Stark shift of 1,3-dioxane at 20 kV/cm

Treat 1,3-dioxane (SMILES C1COCOC1), in one puckered conformation, as a rigid rotor with principal axes a, b and c, ignoring nuclear spin and any torsion or inversion (whose tunnelling can average away a component of a real dipole). Its calculated dipole (B3LYP/def2-SVPD) is 1.66 D along the b axis and 1.31 D along the c axis. With no angular momentum about the field, a state is a function of the field's direction n = (x, y, z) in the frame (a, b, c). In GHz, with its rounded rotational constants, a coupling of 0.5034 per D·kV/cm and L = −i n×∇ on the unit sphere,

H = 4.992 L_x² + 4.812 L_y² + 2.748 L_z² − 16.7y − 13.2z.

Bound its lowest eigenvalue E, and how well 20 kV/cm orients the dipole. All claims are about this model, not about experiment.

Bounds, including derived ones and any figure marked "at least", are rounded outwards (lower ones down, upper ones up), and the field term's minimum is rounded down. Gaps and percentages come from the printed bounds.

The field term alone gives E ≥ −21.2869. To use the kinetic energy, take Barta's bound E ≥ min Hψ/ψ with ψ = exp(k·n). The linear part of this local energy is (7.74k_y − 16.7)y + (9.804k_z − 13.2)z, when k_x = 0, and the rest is −4.992(n×k)_x² − 4.812(n×k)_y² − 2.748(n×k)_z². Cancelling the linear part, with k ≈ (0, 2.16, 1.35), proves E ≥ −32.3, worse than before. The better choice k = (0, 1.01, 0.71) has

Hψ/ψ ≈ −8.883y − 6.239z − 5.229x² − 2.516y² + 7.16yz − 5.092z².

Add 7.62(x² + y² + z² − 1), which is zero, and complete the squares:

2.391x² + 5.104(y + 0.7014z − 0.8702)² + 0.01671(z − 0.2588)² − 11.486.

Done in exact fractions, this gives E ≥ −11.49.

From above, k = (0, 1.3, 0.87) has |⟨n⟩| = coth 2|k| − 1/(2|k|) = 0.6842007, with |k| = 1.564257, and energy (0.6842007/1.564257)(3.87·1.3² + 4.902·0.87² − 16.7·1.3 − 13.2·0.87). Hence E ≤ −10.035.

For a convergent ladder, keep the spherical harmonics up to J, and within the rest replace the field term by its minimum, about −21.2869. That lowers H and leaves only shell J + 1 coupled; higher shells lie above 2.748(J + 2)(J + 3) − 21.2869. At J = 0 the coupled levels solve E = −16.7²/[3(−13.55 − E)] − 13.2²/[3(−11.48 − E)], the rest of shell 1 lies at −13.73, and the bound is the least of all these.

J | lower | Ritz (upper) | gap/|E| | time
0 | −21 | 0 | 208% | 8 ms
1 | −12.1 | −8.7 | 34% | 6 ms
2 | −10.16 | −10.02 | 1.4% | 6 ms
3 | −10.1095 | −10.1070 | 0.025% | 7 ms
4 | −10.108897 | −10.108872 | 0.00025% | 8 ms
5 | −10.108893 | −10.108892 | 9.9×10⁻⁶% | 9 ms

So the exponentials miss E by 14% from below and 0.73% from above, and the ladder passes them at J = 2 and J = 3. Second-order perturbation theory, −(16.7²/7.74 + 13.2²/9.804)/3 = −17.93, is too low by at least 7.8. Harmonic libration about the field, with quanta 12.28 and 14.58, gives half their sum less 21.2869, or −7.86, too high by at least 2.2. Taken alone, the dipole along b gives [−7.4036, −7.4035] and the dipole along c gives [−4.5007, −4.5006]; their sum is too low by at least 1.7.

E is concave in the field, and its slope against the relative field is −√(16.7² + 13.2²)⟨cos⟩, for the angle between dipole and field. At 19.8 and 20.2 kV/cm it is at least −9.96419 and −10.25396, against at most −10.10889 midway. So (−9.96419 + 10.10889)/0.01 ≤ √(16.7² + 13.2²)⟨cos⟩ ≤ (−10.10889 + 10.25396)/0.01, and for 1,3-dioxane ⟨cos⟩ lies in [0.6797, 0.6816]. The last Ritz state has ⟨n⟩ = (0, 0.564, 0.384), uncertified, for a dipole along (0, 0.785, 0.62). The next eigenvalue of this H, 7.56 above E without a field, lies in [2.453010, 2.453013] by the last row's matrices, which is 12.5619 to 12.5620 above it.

Gaps and ratios use the printed bounds unless stated. Intermediate decimals and uncertified values are each rounded from full precision. The comparisons with E use the table's best bounds, which are tighter than the worked exponentials'.